8 repelling beads joined by 7 springs into a star with arms of 1, 1 and 5 springs

Classical beads a to h move in a plane. Each of the springs ab, bc, bd, de, ef, fg, gh has the energy r²/2, and each of the 28 pairs of beads adds −ln r, r being their distance. Springs can cross. Enclose the lowest energy E₀.

Bounds are rounded outwards (lower ones down, upper ones up), the best c down, and energies in other dimensions up. Gaps come from the printed bounds.

For any w > 0, −ln r ≥ m(w) − wr²/2 with m = (1 + ln w)/2, and equality at w = 1/r². Giving each pair a weight w leaves Σ m(w) plus a quadratic form in the positions, with the matrix Ω = L − L(w), where L is the springs' graph Laplacian and L(w) that of the weights. So Ω ⪰ 0 proves E₀ ≥ Σ m(w).

Equal weights. The degrees are 1, 3, 1, 2, 2, 2, 2, 1, and det(λ − L) = λ(λ − 1)(λ⁶ − 13λ⁵ + 64λ⁴ − 148λ³ + 161λ² − 71λ + 8). Its lowest nonzero root, 0.1667, must cover the eigenvalue 8w of L(w), so w = 0.02083 (rounded down) and E₀ ≥ −40.20.

Paths. There are 7, 7, 5, 4, 3, 2 pairs at graph distances D = 1, 2, 3, 4, 5, 6. Try w = c/D². By Cauchy–Schwarz a pair's r² is at most D times the sum of r² along a shortest path, so it loads each spring there by c/D, shared equally among such paths. The loads, divided by c, are
de: 1 + 2/2 + 4/3 + 4/4 + 3/5 + 2/6 = 5.2667
bd: 1 + 3/2 + 3/3 + 3/4 + 3/5 + 2/6 = 5.1833
ef: 1 + 2/2 + 3/3 + 4/4 + 3/5 + 2/6 = 4.9333
fg: 1 + 2/2 + 2/3 + 2/4 + 3/5 + 2/6 = 4.1
ab bc: 1 + 2/2 + 1/3 + 1/4 + 1/5 + 1/6 = 2.95
gh: 1 + 1/2 + 1/3 + 1/4 + 1/5 + 2/6 = 2.6167
Loads up to 1 keep Ω ⪰ 0, so c ≈ 0.1899. The unrounded c gives m ≈ −0.3307, −1.0238, −1.4293, −1.7170, −1.9401, −2.1225 and E₀ ≥ −33.57. Testing Ω directly allows c = 0.2242, for −31.24.

Free weights. E is convex in the Gram matrix of the beads, so its minimum in 7 dimensions is easy to find, and its unrounded distances give the best w, here rounded down.
pairs | D | r | w | m
ab bc | 1 | 1.580 | 0.4 | 0.0419
bd | 1 | 2.407 | 0.172 | −0.3801
de | 1 | 2.384 | 0.175 | −0.3715
ef | 1 | 2.276 | 0.193 | −0.3225
fg | 1 | 2.021 | 0.244 | −0.2053
gh | 1 | 1.505 | 0.441 | 0.0906
ac | 2 | 2.062 | 0.235 | −0.2241
ad cd | 2 | 3.749 | 0.0711 | −0.8218
be | 2 | 4.791 | 0.0435 | −1.0675
df | 2 | 4.660 | 0.046 | −1.0396
eg | 2 | 4.297 | 0.0541 | −0.9585
fh | 2 | 3.526 | 0.0804 | −0.7604
ae ce | 3 | 6.077 | 0.027 | −1.3060
bf | 3 | 7.067 | 0.02 | −1.4560
dg | 3 | 6.681 | 0.0224 | −1.3993
eh | 3 | 5.802 | 0.0297 | −1.2583
af cf | 4 | 8.329 | 0.0144 | −1.6203
bg | 4 | 9.087 | 0.0121 | −1.7073
dh | 4 | 8.186 | 0.0149 | −1.6032
ag cg | 5 | 10.337 | 0.00935 | −1.8362
bh | 5 | 10.593 | 0.00891 | −1.8603
ah ch | 6 | 11.835 | 0.00713 | −1.9717
Ω has the diagonal 0.236, 1.943, 0.236, 1.428, 1.451, 1.388, 1.208, 0.411, and exact elimination finds only the positive pivots 0.236, 0.418, 0.002, 0.398, 0.328, 0.206, 0.02. So E₀ ≥ −29.552. Weights of 14 digits (<0.01 s) give −29.531646, and with the best of 150 descents in 2D,
−29.531646 ≤ E₀ ≤ −29.531645.

Relative to the spring energy, which the virial theorem fixes at 14, the gap is 76% with equal weights, 29% with paths, 12% with the best c and under 0.0001% with free weights. The relaxed optimum spans 2 dimensions (numerically), with Σx² = 152, 2.13 along its principal axes. In 1D the best found is −28.862.